Barta bounds for the 5fφ level of PH¹⁵⁺ at R = 0.5

An electron in ℝ³ has H = −½Δ − 15/r_A − 1/r_B in atomic units, with A and B fixed 0.5 apart. With ξ = (r_A+r_B)/0.5 and η = (r_B−r_A)/0.5, 5fφ is ρ³e^(3iφ)f(ξ)g(η), in cylindrical ρ and φ, where f has one node and g has no node. We enclose its energy E without any integral.

Bounds are rounded outwards (lower ones down, upper ones up). Gaps come from the printed bounds.

For E = −8p², 2r_Ar_B(H−E) acts on fg as the sum of
X = −(ξ²−1)∂² − 8ξ∂ + p²(ξ²−1) − 8ξ and Y = −(1−η²)∂² + 8η∂ + p²(1−η²) − 7η.
X's second eigenvalue α and Y's lowest β grow with p and cancel at 5fφ, so α + β ≥ 0 at some p proves E ≥ −8p². Barta's inequality, applied between the nodes, keeps them within the ranges of Xf/f and Yg/g for trial functions with the right numbers of nodes. These ratios have poles unless Xf and Yg vanish at the nodes.

From below, take p = 0.8, t = (ξ−1)/(ξ+1) in [0,1), and f = (ξ+1)^(1) e^(−0.8ξ)h(t). Then Xf/f has the term (1.6×5 − 8)ξ = 0, and the rest is −5.6 − 4t − [t(1−t)²h″ + (4 − 3.2t − 4t²)h′]/h. Put h = (t−0.677)exp(∫v dt) with v ≈ −0.0020, which makes Xf vanish at 0.677. That makes the rest
0.3165 − 0.0118t − 0.0040t² − (4×10⁻⁶)t³,
which runs from 0.3165 at t = 0 to 0.3007 at 1. So α ≥ 0.300.
Put g = exp(∫v dη) with v = 0.87. Then Yg/g = 0.64 − 7η − 0.64η² − (1−η²)(0.7569) + 8η(0.87)
= −0.1169 − 0.04η + 0.1169η²,
whose turning and end values are 0.0400 at η = −1, −0.1203 at 0.17 and −0.0400 at 1. So β ≥ −0.121, α + β ≥ 0.179, and E ≥ −8(0.8)² ≥ −5.120. Here and below, coefficients are shown rounded, but each step and value uses the exact ones.

From above, take p = 0.79, and f = (ξ+1)^(1.06) e^(−0.79ξ)h(t). Then Xf/f has the term (1.58×5.06 − 8)ξ ≤ −0.0052, and the rest is −5.9148 − 4.3036t − [t(1−t)²h″ + (4 − 3.04t − 4.12t²)h′]/h. Put h = (t−0.684)exp(∫v dt) with v ≈ 0.0507, which makes Xf vanish at 0.684. That makes the rest
−0.2697 + 0.1014t + 0.1126t² − 0.0026t³,
which runs from −0.2697 at t = 0 to −0.0582 at 1. Adding the ξ term's −0.0052, α ≤ −0.063.
Put g = exp(∫v dη) with v = 0.88. Then Yg/g = 0.6241 − 7η − 0.6241η² − (1−η²)(0.7744) + 8η(0.88)
= −0.1503 + 0.04η + 0.1503η²,
whose turning and end values are −0.0400 at η = −1, −0.1530 at −0.13 and 0.0400 at 1. So β ≤ 0.040, α + β ≤ −0.023, and E ≤ −8(0.79)² ≤ −4.992.

At p = 0.8, α's floor 0.300 becomes −1.86 with the node 0.677 at 0.667 and −2.35 with the node 0.677 at 0.687. At p = 0.8, β's floor −0.121 becomes −7.00 without the coefficient 0.87. Without (ξ+1)^(1), Xf/f would fall like −1.6ξ and give no bound.

Tuning p, the nodes and the polynomials in the two exponents, of the listed degrees in t and η, gives these bounds on E. It starts from a fit to the finite-difference results below. The slack is how far the floors lie under α and β at the true p.
degrees | lower | upper | gap/(−E) | slack under α, β | time
1, 0 | −7.48 | −3.65 | 76% | 0.0005, 7 | 60 ms
1, 1 | −5.074 | −5.039 | 0.69% | 0.0005, 0.01 | 40 ms
2, 2 | −5.0706 | −5.0694 | 0.024% | 2×10⁻⁵, 0.002 | 50 ms
2, 3 | −5.07014 | −5.07002 | 0.0024% | 2×10⁻⁵, 6×10⁻⁵ | 50 ms
3, 4 | −5.0701138 | −5.0701091 | 9.3×10⁻⁵% | <10⁻⁶, 7×10⁻⁶ | 60 ms

Finite differences, uncertified, give E ≈ −5.07011 and α = −β ≈ 0.1138, with f vanishing at t ≈ 0.680. At degree 1, the best Yg/g touches its floor at 0.21 (weight 1.00), the weights being the Lagrange multipliers of the search for the highest floor. As a distribution these have ⟨η⟩ = 0.21 and ⟨η²⟩ = 0.04, against the true 0.19 and 0.14.